Stability against breakup of charges (−1, −1, +2, +1, −2) of masses (2, 1.5, 1, 1, 1) in a plane

Five point charges move in a continuous plane, with H = Σ pᵢ²/2mᵢ + Σᵢ<ⱼ qᵢqⱼ/rᵢⱼ and ħ = 1. Particles 1 to 5 have charges −1, −1, +2, +1, −2 and masses 2, 1.5, 1, 1, 1. E is the bottom of the spectrum, at zero total momentum. Labels such as 13 name groups of particles. Is there a bound state, and by how much?

All bounds are rounded outwards (lower ones down, upper ones up). Percentages come from the printed numbers and, except the first trial function's, are rounded down.

By the HVZ theorem the continuum starts at the lowest breakup into two fragments. A trial energy proves binding only against lower bounds on those. A fragment with no attraction counts as 0, and a pair with attraction −g/r and ν = 1/mᵢ + 1/mⱼ has −2g²/ν. Triples are bounded below by a verified local energy (Barta) or by their pairs, and quadruples by a splitting into triples. Upper bounds come from Gaussians or from their own breakups. Rounded outwards:
13: g = 2, ν = 1.5, energy [−5.3334, −5.3333]
14: g = 1, ν = 1.5, energy [−1.3334, −1.3333]
23: g = 2, ν = 5/3, energy −4.8
24: g = 1, ν = 5/3, energy −1.2
35: g = 4, ν = 2, energy −16
45: g = 2, ν = 2, energy −4
123: [−7.8448, −7.8010], at least 46% below its pair 13
124: [−1.4554, −1.4442], at least 8.3% below its pair 14
134: [−5.3410, −5.3333], not shown to be below its pair 13
135: [−16.1109, −16.0367], at least 0.22% below its pair 35
145: [−4.0063, −4.0000], not shown to be below its pair 45
234: [−4.8072, −4.8000], not shown to be below its pair 23
235: [−16.0786, −16.0101], at least 0.063% below its pair 35
245: [−4.0064, −4.0000], not shown to be below its pair 45
345: [−16.0620, −16.0001], at least 6.2×10⁻⁴% below its pair 35
1234: [−8.4199, −7.8348]
1235: [−16.3306, −16.0367]
1245: [−4.0083, −4.0000]
1345: [−18.5786, −17.5191]
2345: [−18.1681, −17.3235]

The breakups are:
fragments | their charges | energy
1345 + 2 | 0, −1 | [−18.5786, −17.5191]
124 + 35 | −1, 0 | [−17.4554, −17.4442]
235 + 14 | −1, 0 | [−17.4120, −17.3434]
2345 + 1 | 0, −1 | [−18.1681, −17.3235]
135 + 24 | −1, 0 | [−17.3109, −17.2367]
1235 + 4 | −2, +1 | [−16.3306, −16.0367]
345 + 12 | +1, −2 | [−16.0620, −16.0001]
123 + 45 | 0, −1 | [−11.8448, −11.8010]
245 + 13 | −2, +1 | [−9.3398, −9.3333]
145 + 23 | −2, +1 | [−8.8063, −8.8000]
1234 + 5 | +1, −2 | [−8.4199, −7.8348]
134 + 25 | +2, −3 | [−5.3410, −5.3333]
234 + 15 | +2, −3 | [−4.8072, −4.8000]
1245 + 3 | −3, +2 | [−4.0083, −4.0000]
125 + 34 | −4, +3 | 0
The threshold is in [−18.5786, −17.5191].

A first trial function is exp(−Σ aᵢⱼrᵢⱼ²), with a₁₃ = 0.019, a₁₄ = 0.69, a₂₃ = 0.015, a₂₄ = 0.0038, a₃₅ = 6.3, a₄₅ = 0.011 and the rest zero. Its kinetic energy is Σaν ≈ (0.019 × 1.5 + 0.69 × 1.5 + 0.015 × 5/3 + 0.0038 × 5/3 + 6.3 × 2 + 0.011 × 2) ≈ 13.72. Each ⟨1/r⟩ is √(2π/Ω), where Ω is the pair's resistance in a network of conductances aᵢⱼ: Ω₁₂ = 72.89, Ω₁₃ = 30.55, Ω₁₄ = 1.433, Ω₁₅ = 30.60, Ω₂₃ = 54.45, Ω₂₄ = 72.78, Ω₂₅ = 54.59, Ω₃₄ = 30.77, Ω₃₅ = 0.1585, Ω₄₅ = 30.82. The potential energy is 0.2936 − 2 × 0.4535 − 2.094 + 2 × 0.4531 − 2 × 0.3397 − 0.2938 + 2 × 0.3393 + 2 × 0.4519 − 4 × 6.296 − 2 × 0.4515 ≈ −27.28. The total, about −13.56, is 27% short of −18.5786.

Sums of such Gaussians, with every aᵢⱼ locally optimized as a random search adds terms, under a growing cap on their widths, give in ball arithmetic the upper bounds U. Margins are relative, and rounded down.
Gaussians | U | margin below −18.5786 | below −17.5191 (no proof) | seconds
1 | −13.60 | −26.8% | −22.4% | 0.1
4 | −16.99 | −8.56% | −3.03% | 0.5
12 | −17.31 | −6.83% | −1.20% | 1.3
35 | −17.4789 | −5.92% | −0.230% | 2.7
100 | −17.7073 | −4.69% | 1.07% | 6.4
300 | −17.7547 | −4.44% | 1.34% | 29

The best U is 0.24 below the fragments' own upper bound, but two upper bounds prove nothing. Binding stays unproved until 1345 + 2 and 2345 + 1 can be shown to lie above −17.7547. A separate splitting of H into triples gives E ≥ −20.640, so the binding energy is at most 3.13.

In the last trial state (⟨1/r⟩ is rounded so as to raise the energy, and ⟨r⟩ is uncertified):
pairs | qᵢqⱼ | ⟨1/r⟩ | ⟨r⟩ | ⟨r⟩ of the pair alone
12 | +1 | 1.0188 | 1.48 | –
13 | −2 | 2.0542 | 1.06 | 0.375
14 | −1 | 2.2441 | 0.907 | 0.750
15 | +2 | 1.6191 | 1.09 | –
23 | −2 | 1.5819 | 1.32 | 0.417
24 | −1 | 1.7857 | 1.17 | 0.833
25 | +2 | 1.3136 | 1.34 | –
34 | +2 | 1.5934 | 1.08 | –
35 | −4 | 7.6315 | 0.269 | 0.250
45 | −2 | 1.8759 | 1.07 | 0.500